The transverse-field Ising model on a triangulated polyhedron with 11 vertices, at Γ = 3

With Pauli matrices on 11 sites, H = C − Γ Σ Xᵢ and C = Σ J ZᵢZⱼ over 27 bonds:
J = −1 on the path 1–2–…–11, 1–6, 1–8, 2–4, 2–6, 2–8, 2–10, 3–10, 4–6, 4–10, 4–11, 5–7, 5–11, 6–8, 7–9, 7–11, 8–10, 9–11
Bound the lowest energy E₀.

Bounds are rounded outwards (lower ones down, upper ones up), and the values g(b) are rounded down before they are summed. Errors come from the printed bounds.

C is least, −27, in 2 configurations, such as all up. So −27 − 11×3 = −60 ≤ E₀ ≤ −33, the energy with every X = 1. Give each site half of its bonds' energy, of size at most ½Σ|J|. Xᵢ anticommutes with that, so E₀ ≥ −2×√(3² + 1.5²) − 2×√(3² + 2²) − 2×√(3² + 2.5²) − 5×√(3² + 3²) ≥ −42.943.

No off-diagonal element is positive, so E₀ ≥ min Hψ/ψ over configurations, for any ψ > 0 (Barta). Take ψ = r^(C/2) with r = 0.827. If flipping site i raises C by 2bᵢ, then Hψ/ψ = Σ g(bᵢ) with g(b) = −b/2 − 3×0.827ᵇ, which is at least −3.96 at b = 6, −3.661 at 5, −3.404 at 4, −3.197 at 3, −3.052 at 2, −2.981 at 1, −3 at 0, −3.128 at −1, −3.387 at −2, −3.805 at −3, −4.414 at −4, −5.256 at −5, −6.378 at −6. The worst configuration at each value of C:
C | configurations | down spins of the worst | Hψ/ψ
−27 | 2 | {} | 5g(6) + 2g(5) + 2g(4) + 2g(3) ≥ −40.324
−21 | 4 | {1} | 2g(6) + 2g(5) + 5g(4) + g(3) + g(−3) ≥ −39.264
−19 | 4 | {5} | 3g(6) + 3g(4) + 4g(3) + g(−4) ≥ −39.294
−17 | 4 | {7} | 3g(6) + 2g(4) + 3g(3) + 2g(2) + g(−5) ≥ −39.639
−15 | 12 | {2} | 2g(5) + 6g(4) + 2g(1) + g(−6) ≥ −40.086
−13 | 28 | {1,5} | g(6) + 4g(4) + 3g(3) + g(2) + g(−3) + g(−4) ≥ −38.438
−11 | 28 | {1,7} | 2g(6) + g(4) + 2g(3) + 4g(2) + g(−3) + g(−5) ≥ −38.987
−9 | 52 | {1,4} | g(5) + 3g(4) + g(3) + 3g(2) + g(1) + g(−3) + g(−6) ≥ −39.39
−7 | 128 | {2,5} | 3g(4) + 2g(3) + 2g(2) + 2g(1) + g(−4) + g(−6) ≥ −39.464
−5 | 188 | {4,7} | 3g(4) + g(3) + 2g(2) + 2g(1) + g(0) + g(−5) + g(−6) ≥ −40.109
−3 | 196 | {4,8} | 2g(3) + 5g(2) + 2g(1) + 2g(−6) ≥ −40.372
−1 | 236 | {3,5,8} | g(3) + 5g(2) + 2g(1) + g(−3) + g(−4) + g(−6) ≥ −39.016
1 | 332 | {1,4,7} | g(4) + 3g(2) + 2g(1) + 2g(0) + g(−3) + g(−5) + g(−6) ≥ −39.961
3 | 356 | {4,7,10} | g(3) + 3g(2) + 2g(0) + 2g(−1) + 2g(−4) + g(−5) ≥ −38.693
5 | 282 | {1,4,7,9} | 2g(2) + g(1) + 3g(0) + g(−1) + g(−2) + 2g(−3) + g(−6) ≥ −38.588
7 | 156 | {2,4,7,10} | g(1) + 4g(0) + g(−1) + 3g(−2) + g(−3) + g(−5) ≥ −37.331
9 | 40 | {1,4,7,10} | 5g(0) + 2g(−1) + g(−3) + 2g(−4) + g(−5) ≥ −39.145
So Barta's bound is E₀ ≥ −40.372.

The eigenvector certifies −37.90976 ≤ E₀ ≤ −37.90975. It has mean X ≈ 0.69, and weight ≈ 0.24 on the 2 minima of C. Optimized Barta and Rayleigh bounds, with sizes counted after symmetry, and errors from that upper end relative to the 4.90975 that it gains below −33:
  log ψ ∝ C (1 parameter): −40.343 (50%) and −37.487 (8.6%)
  a weight per bond (9 parameters): −39.999 (43%) and −37.497 (8.4%)
  + ZᵢZⱼ at distance 2 (19 parameters, 0.1 s): −39.200 (26%) and −37.808 (2.1%)
  + all ZᵢZⱼ (20 parameters): −38.952 (21%) and −37.812 (2.0%)
  + any function of each bᵢ (34 parameters, 0.2 s): −38.130 (4.5%) and −37.9018 (0.16%)
Minimizing ⟨H⟩ subject only to ⟨O†O⟩ ≥ 0 needs no enumeration. It gives −38.620 (14%; 65 moments) with O spanned by 1 and single Paulis, −38.620 (14%; 192 moments) with bond ZZ too and −37.996 (1.8%; 1510 moments, 3 s) with all bond strings.

The two simple lower bounds at other fields, each retuned:
Γ | anticommutation ≥ | r | Barta ≥ | E₀ ≤
0.25 | −27.15 | 0.53 | −27.17 | −27.07
1 | −29.28 | 0.673 | −28.77 | −28.19
10 | −113.44 | 0.9478 | −111.72 | −110.76